The low levels of He₂H₇¹⁰⁺ as a piece of the honeycomb lattice

Nuclei 1–9, of charges 1, 1, 1, 1, 1, 1, 1, 2, 2, are fixed in the xy plane at (0,3), (1,2), (1,4), (3,0), (3,2), (3,4), (3,6), (4,1) and (4,5), with x in units of 0.25 and y in units of 0.25√3. An electron in ℝ³, at distances r₁, …, r₉ from them, has H = −½Δ − 1/r₁ − … − 1/r₇ − 2/r₈ − 2/r₉ in atomic units. Which levels lie below −6.125, and in what order?

Bounds are rounded outwards (lower ones down, upper ones up). Gaps come from the printed bounds.

The point group C₂v makes the sites within {2,3}, {4,7}, {5,6} and {8,9} equivalent. Its 4 symmetry sectors are named here by a function that belongs to each, about the centroid, (s) being the invariant one. The second level of (s) is called 2(s). One s orbital on each of the 9 sites spans 5×(s) and 4×(y), and the 27 p orbitals span 9×(s), 9×(y), 5×(z) and 4×(yz).

The table gives the distances Rᵢⱼ and, from their unrounded values, the potential of the other charges Zⱼ and ⟨H⟩ (rounded up) in each nucleus's own 1s orbital.
site | to 1 | to 2,3 | to 4,7 | to 5,6 | to 8,9 | Σ Zⱼ/Rᵢⱼ | 1s energy
1 | – | 0.5 (×2) | 1.5 (×2) | 0.866 (×2) | 1.32 (×2) | 10.7 | −7.53
2 | 0.5 | 0.866 | 1, 1.80 | 0.5, 1 | 0.866, 1.5 | 11.4 | −7.75
4 | 1.5 | 1, 1.80 | 2.60 | 0.866, 1.73 | 0.5, 2.18 | 9.26 | −6.67
5 | 0.866 | 0.5, 1 | 0.866, 1.73 | 0.866 | 0.5, 1.32 | 12.6 | −8.02
8 | 1.32 | 0.866, 1.5 | 0.5, 2.18 | 0.5, 1.32 | 1.73 | 8.95 | −9.72

By Birman–Schwinger, the levels below −(3.5)²/2 are as many as the eigenvalues above 3.5 of Σ ZᵢPᵢₙ/n, where Zᵢ is site i's charge and Pᵢₙ projects on its shell n of Sturmians (hydrogen orbitals with exponent 3.5) in the inner product of −½Δ + 6.125. Past shell N, replacing 1/n by 0 can only lower that count, and by 1/(N+1) only raise it. The larger count is finite once 11/(N+1) < 3.5, from N = 3 on. Interval arithmetic gives these numbers of levels in each sector, and of states in all:
N | (s) | (y) | (z) | others | states | time
2 | ≥1 | ≥0 | ≥0 | ≥0 | ≥1 | 7 ms
3 | 1–5 | 1–3 | 0–1 | 0–1 | 2–10 | 20 ms
4 | 2–3 | 1–3 | 1 | 0 | 4–7 | 30 ms
6 | 3 | 1–2 | 1 | 0 | 5–6 | 90 ms
8 | 3 | 2 | 1 | 0 | 6 | 0.4 s
So exactly 6 states, not counting spin, lie below −6.125.

Moving the exponent from 3.5 until a count changes encloses each level E.
level | N=4 (0.1 s) | N=6 (0.2 s) | N=10 (2.7 s) | functions | last gap/(−E)
1(s) | [−12.0, −10.8] | [−11.75, −11.54] | [−11.705, −11.677] | 1005 | 0.2%
2(s) | [−9.27, −7.39] | [−8.83, −8.37] | [−8.728, −8.660] | 1005 | 0.8%
3(s) | [−7.55, −5.62] | [−7.25, −6.88] | [−7.179, −7.137] | 1005 | 0.6%
1(y) | [−10.9, −8.7] | [−10.47, −9.99] | [−10.367, −10.300] | 975 | 0.7%
2(y) | [−7.15, −4.68] | [−6.62, −6.06] | [−6.497, −6.429] | 975 | 1%
1(z) | [−7.12, −6.40] | [−7.019, −6.925] | [−7.0054, −6.9987] | 755 | 0.1%
Of 11 pairs of levels in different sectors, these columns order 6, 10 and 11. N = 10 proves 1(s) < 1(y) < 2(s) < 3(s) < 1(z) < 2(y).

The first excitation, to 1(y), costs between 1.31 and 1.41.

With all lengths times 0.5, N = 10 gives 1(s) in [−19.242, −19.225], 1(y) in [−14.475, −14.434], 2(s) in [−11.299, −11.276], 3(s) in [−8.695, −8.671], 1(z) in [−9.8772, −9.8732] and 2(y) in [−6.987, −6.963]. So on the way 3(s) crosses 1(z).